Ising model on the sawtooth chain: how to share the energy among clusters

The infinite sawtooth chain has sites (0,0) of type A and (1,1) of type B, repeated with period (2,0), with metric R² = x² + y². Each site has a spin σ = ±1, and H = Σ J σᵢσⱼ − Σ h σᵢ, counting each pair once, with couplings labelled by symmetry class.

class | R² | example | pairs per site
1 | 2 | (0,0) to (1,1), A–B | 1
2 | 4 | (0,0) to (2,0), A–A | 1/2
2′ | 4 | (−1,1) to (1,1), B–B | 1/2

Bound the ground-state energy per site, E₀, for (J₁, J₂, J₂′, h) = (3, 1, 1, 5), (3, −1, 2, 5) and (12, 7, 1, 2).

With spatial averages M = ⟨σ⟩ and C = ⟨σᵢσⱼ⟩, the energy per site is E = J₁C₁ + (1/2)J₂C₂ + (1/2)J₂′C₂′ − (1/2)hM_A − (1/2)hM_B. If a cluster's energy ε averages to E over its symmetry images, then E₀ ≥ min ε. Equal shares divide each coefficient by the number of such terms in the cluster. Optimized shares, from a linear program, move weight between terms that are congruent under the lattice's symmetries. Consistent marginals also allow differences of congruent products that are not in H, which average to zero too. Every bound is checked exactly on all states. The clusters need not be nested, and a site's letter also stands for its value.

sites | cluster | terms in M_A, M_B, C₁, C₂, C₂′ | states up to symmetry
5 | a (0,0), b (2,0), c (−1,1), d (1,1), e (3,1) | 2, 3, 4, 1, 2 | 20
7 | a (−2,0), b (0,0), c (2,0), d (4,0), e (−1,1), f (1,1), g (3,1) | 4, 3, 6, 3, 2 | 72
9 | a (−4,0), b (−2,0), c (0,0), d (2,0), e (4,0), f (−3,1), g (−1,1), k (1,1), l (3,1) | 5, 4, 8, 4, 3 | 272
11 | a (−4,0), b (−2,0), c (0,0), d (2,0), e (4,0), f (−5,1), g (−3,1), k (−1,1), l (1,1), m (3,1), o (5,1) | 5, 6, 10, 4, 5 | 1056

The 5-site cluster can be checked by hand. The table below lists its states up to symmetry, with their sums of the terms in M_A, M_B, C₁, C₂, C₂′, and their energies.
For (3, 1, 1, 5), equal shares for (M_A, M_B, C₁, C₂, C₂′) are (−5/4, −5/6, 3/4, 1/2, 1/4), which gives ε₁ ≥ −10/3. Adding (1/12)(ac + be) − (1/12)(ad + bd), which averages to 0, gives ε₁′ ≥ −3.
For (3, −1, 2, 5), equal shares are (−5/4, −5/6, 3/4, −1/2, 1/2), which gives ε₂ ≥ −29/6. Adding (5/24)(ac + be) − (5/24)(ad + bd), which averages to 0, gives ε₂′ ≥ −4.
For (12, 7, 1, 2), equal shares are (−1/2, −1/3, 3, 7/2, 1/4), which gives ε₃ ≥ −59/6. Adding −(11/12)(ac + be) + (11/12)(ad + bd), which averages to 0, gives ε₃′ ≥ −8.

abcde | sums of its terms | 12ε₁ | 6ε₁′ | 12ε₂ | 12ε₂′ | 12ε₃ | 3ε₃′
+++++ | 2, 3, 4, 1, 2 | −12 | −6 | −18 | −18 | 168 | 42
++++− | 2, 1, 2, 1, 0 | −16 | −9 | −28 | −33 | 98 | 30
+++−+ | 2, 1, 0, 1, −2 | −40 | −18 | −58 | −48 | 20 | −6
+++−− | 2, −1, −2, 1, 0 | −32 | −15 | −44 | −39 | −38 | −15
++−+− | 2, −1, 0, 1, −2 | −20 | −12 | −38 | −48 | 28 | 18
++−−− | 2, −3, −4, 1, 2 | −24 | −12 | −30 | −30 | −96 | −24
+−+++ | 0, 3, 0, −1, 2 | −30 | −15 | −12 | −12 | −48 | −12
+−++− | 0, 1, 2, −1, 0 | 2 | 2 | 14 | 19 | 26 | 1
+−+−+ | 0, 1, 0, −1, −2 | −22 | −11 | −16 | −16 | −52 | −13
+−+−− | 0, −1, 2, −1, 0 | 22 | 12 | 34 | 39 | 34 | 3
+−−++ | 0, 1, −2, −1, 0 | −34 | −18 | −22 | −27 | −118 | −24
+−−+− | 0, −1, 0, −1, −2 | −2 | −1 | 4 | 4 | −44 | −11
+−−−+ | 0, −1, −2, −1, 0 | −14 | −8 | −2 | −7 | −110 | −22
+−−−− | 0, −3, 0, −1, 2 | 30 | 15 | 48 | 48 | −24 | −6
−−+++ | −2, 3, −4, 1, 2 | −24 | −12 | −30 | −30 | −96 | −24
−−++− | −2, 1, −2, 1, 0 | 8 | 5 | −4 | 1 | −22 | −11
−−+−+ | −2, 1, 0, 1, −2 | 20 | 8 | 2 | −8 | 44 | 22
−−+−− | −2, −1, 2, 1, 0 | 64 | 31 | 52 | 47 | 130 | 38
−−−+− | −2, −1, 0, 1, −2 | 40 | 22 | 22 | 32 | 52 | 2
−−−−− | −2, −3, 4, 1, 2 | 108 | 54 | 102 | 102 | 216 | 54

For (3, 1, 1, 5), take σ = −1 only where x ≡ 0 mod 3 (6-site cell). Its moments (M_A, M_B, C₁, C₂, C₂′) are (1/3, 1/3, −1/3, −1/3, −1/3), so E₀ ≤ −3. The table gives a lowest state of each cluster under equal shares, and its lower bounds. Gaps, in brackets, are relative to the ordering energy (a uniformly random configuration’s energy minus this one’s), 3. Consistent marginals gain nothing over optimized shares on these clusters.

sites | lowest state | equal | optimized
5 | +++−+ | −10/3 (11%) | −3
7 | ++−+−++ | −13/4 (8.3%) | −3
9 | ++−++−++− | −19/6 (5.6%) | −3
11 | ++−+++−++−+ | −97/30 (7.8%) | −3

So E₀ = −3. On 5 sites equal shares pick +++−+, which, averaged over the cluster's symmetries, gives ⟨ad⟩ = −1 but ⟨ac⟩ = 1, although these are congruent.

For (3, −1, 2, 5), take σ = −1 only where x ≡ 1 mod 4 (4-site cell). Its moments are (1, 0, 0, 1, −1), so E₀ ≤ −4. Gaps, in brackets, are relative to the ordering energy, 4. Consistent marginals gain nothing over optimized shares on these clusters. An entry “same” repeats the bound to its left.

sites | lowest state | equal | optimized
5 | +++−+ | −29/6 (21%) | −4
7 | ++++−+− | −25/6 (4.2%) | −4
9 | ++++++−+− | −4 | same
11 | ++++++−+−−+ | −21/5 (5.0%) | −4

So E₀ = −4.

For (12, 7, 1, 2), take σ = +1 on type A and σ = −1 on type B. Its moments are (1, −1, −1, 1, 1), so E₀ ≤ −8. Gaps, in brackets, are relative to the ordering energy, 8. Consistent marginals gain nothing over optimized shares on these clusters.

sites | lowest state | equal | optimized
5 | +−−++ | −59/6 (23%) | −8
7 | ++++−−− | −8 | same
9 | +++++−−−− | −8 | same
11 | +++++−−−−−− | −8 | same

So E₀ = −8.

The linear programs for the two largest clusters took 0.1 s on 9 sites and 1 s on 11 sites.